Order of two Bloch levels at k = (0, 0, 1) in a body-centred tetragonal lattice with space group I4/m

A particle in the infinite continuum has H = −∇² + V, with

V = 0.6 C₁ + 0.6 C₂
C₁ = cos x cos z + cos y cos z
C₂ = cos(2x + y) cos z + cos(x − 2y) cos z

The coordinates are the phases bᵢ·r of the conventional cell's reciprocal basis, so ∇² = ∂x² + ∂y² + 0.75∂z², with energies in units of ħ²b₁²/2m. Reciprocal vectors G = (h, j, l) have integer entries with h + j + l even, and |G|² = h² + j² + 0.75l².

At Bloch vector k = (0, 0, 1), sector A is even under (x, y, z) → (−x, −y, −z) and (−y, x, −z). Sector B is even under (−y, x, z), and odd under (x, y, −z). Bound their lowest levels, E_A and E_B, and Δ = E_B − E_A.

Bounds are rounded outwards (lower ones down, upper ones up), and each term in a sum's upper bound is rounded up. Percentages, and bounds on Δ for this V, come from the printed numbers.

Term by term, V ≥ v = −(0.6×2 + 0.6×2) = −2.4.

Sector A has symmetrized waves of kinetic energy 0.75, 1, 2.75, …, of which five are needed.

function | kinetic energy t | mean square
f₁ = cos z | 0.75 | 1/2
f₂ = cos x + cos y | 1 | 1
f₃ = cos x cos 2z + cos y cos 2z | 4 | 1/2
f₄ = cos(2x + y) + cos(x − 2y) | 5 | 1
f₅ = cos(2x + y) cos 2z + cos(x − 2y) cos 2z | 8 | 1/2

C₁f₁ = (1/2) f₂ + (1/2) f₃
C₂f₁ = (1/2) f₄ + (1/2) f₅
Vf₁ = 0.3 f₂ + 0.3 f₃ + 0.3 f₄ + 0.3 f₅

So f₁ has energy θ = 0.75, and squared couplings (after normalization) w₂ = 0.3²×2 = 0.18, w₃ = 0.3² = 0.09, w₄ = 0.3²×2 = 0.18 and w₅ = 0.3² = 0.09. Orthogonal to f₁, H ≥ t + v ≥ 1 − 2.4 = −1.4. By the Schur complement, any E below −1.4 with Σ w/(t + v − E) ≤ θ − E is a lower bound. At E = −1.49 the sum is 0.18/0.09 + 0.09/3.09 + 0.18/4.09 + 0.09/7.09 ≤ 2.000 + 0.030 + 0.045 + 0.013 = 2.088, and θ − E = 2.24, so E_A ≥ −1.49. Temple's inequality gives nothing from f₁, since −1.4, the bound on the sector's second level, doesn't exceed θ. V averages 0 in f₂, so f₁ + u f₂ has energy (0.75 + 1.2 u + 2 u²)/(1 + 2 u²), and u = −0.53 gives E_A ≤ 0.44.

Sector B starts at t = 0.75, 2.75, 4, …, of which three are needed.

function | t | mean square
g₁ = sin z | 0.75 | 1/2
g₂ = cos x sin 2z + cos y sin 2z | 4 | 1/2
g₃ = cos(2x + y) sin 2z + cos(x − 2y) sin 2z | 8 | 1/2

C₁g₁ = (1/2) g₂
C₂g₁ = (1/2) g₃
Vg₁ = 0.3 g₂ + 0.3 g₃

Here θ = 0.75, and w₂ = 0.3² = 0.09 and w₃ = 0.3² = 0.09. E must stay below 2.75 − 2.4 = 0.35. At E = 0.34 the sum is 0.09/1.26 + 0.09/5.26 ≤ 0.072 + 0.018 = 0.090, and θ − E = 0.41, so E_B ≥ 0.34. Temple fails, as 0.35 ≤ θ. V averages 0 in g₂, so g₁ + u g₂ has energy (0.75 + 0.6 u + 4 u²)/(1 + u²), and u = −0.092 gives E_B ≤ 0.73.

So far −0.1 ≤ Δ ≤ 2.22, which leaves the order open. Now let P project on a sector's n functions of least kinetic energy, listed above or not. Ritz's upper bound ignores the rest. Schur's lower bound keeps the couplings to them, but lowers V to −2.4 among them. Aronszajn's lowers W = V + 2.4 ≥ 0 to WP(PWP)⁻¹PW, and also bounds the second level, which Temple's inequality needs.

sector | n | Ritz (upper) | Schur | Aronszajn | Temple | (upper − best lower)/splitting | time
A | 1 | 0.75 | −1.49 | −1.41 | no bound | 493% | 4 ms
A | 3 | 0.37 | 0.18 | 0.21 | −0.23 | 37% | 4 ms
A | 7 | 0.288 | 0.264 | 0.264 | 0.114 | 5.5% | 4 ms
A | 16 | 0.27042 | 0.26956 | 0.26959 | 0.25912 | 0.19% | 5 ms
A | 37 | 0.2697057 | 0.2696999 | 0.2697000 | 0.2695441 | 0.0013% | 8 ms
B | 1 | 0.75 | 0.34 | 0.34 | no bound | 94% | 4 ms
B | 3 | 0.722 | 0.701 | 0.702 | 0.661 | 4.6% | 4 ms
B | 7 | 0.70860 | 0.70773 | 0.70777 | 0.70543 | 0.19% | 4 ms
B | 17 | 0.708000 | 0.707947 | 0.707947 | 0.707603 | 0.012% | 5 ms
B | 40 | 0.70795418 | 0.70795407 | 0.70795408 | 0.70795286 | 2.3×10⁻⁵% | 8 ms

Hence 0.43824838 ≤ Δ ≤ 0.43825418, and A is lower. Among all the levels at this k (uncertified), E_A is band 1 and E_B is band 2.

First-order perturbation theory gives Δ = 0, missing the splitting. Second order gives 0.75 − 0.18/0.25 − 0.09/3.25 − 0.18/4.25 − 0.09/7.25 ≈ −0.0525 for A, which is provably too low, by about 74% of |Δ|. For B it gives 0.75 − 0.09/3.25 − 0.09/7.25 ≈ 0.7099, which is provably too high, by about 0.44% of |Δ|.

With λV in place of V, the two unrounded second-order sums predict Δ ≈ 0.76235 λ².

λ | predicted | certified Δ
−1 | 0.762 | [0.438, 0.439]
0.25 | 0.0476 | [0.0431, 0.0432]
0.5 | 0.191 | [0.145, 0.146]
1 | 0.762 | [0.438, 0.439]
2 | 3.05 | [1.22, 1.23]
4 | 12.2 | [2.78, 2.79]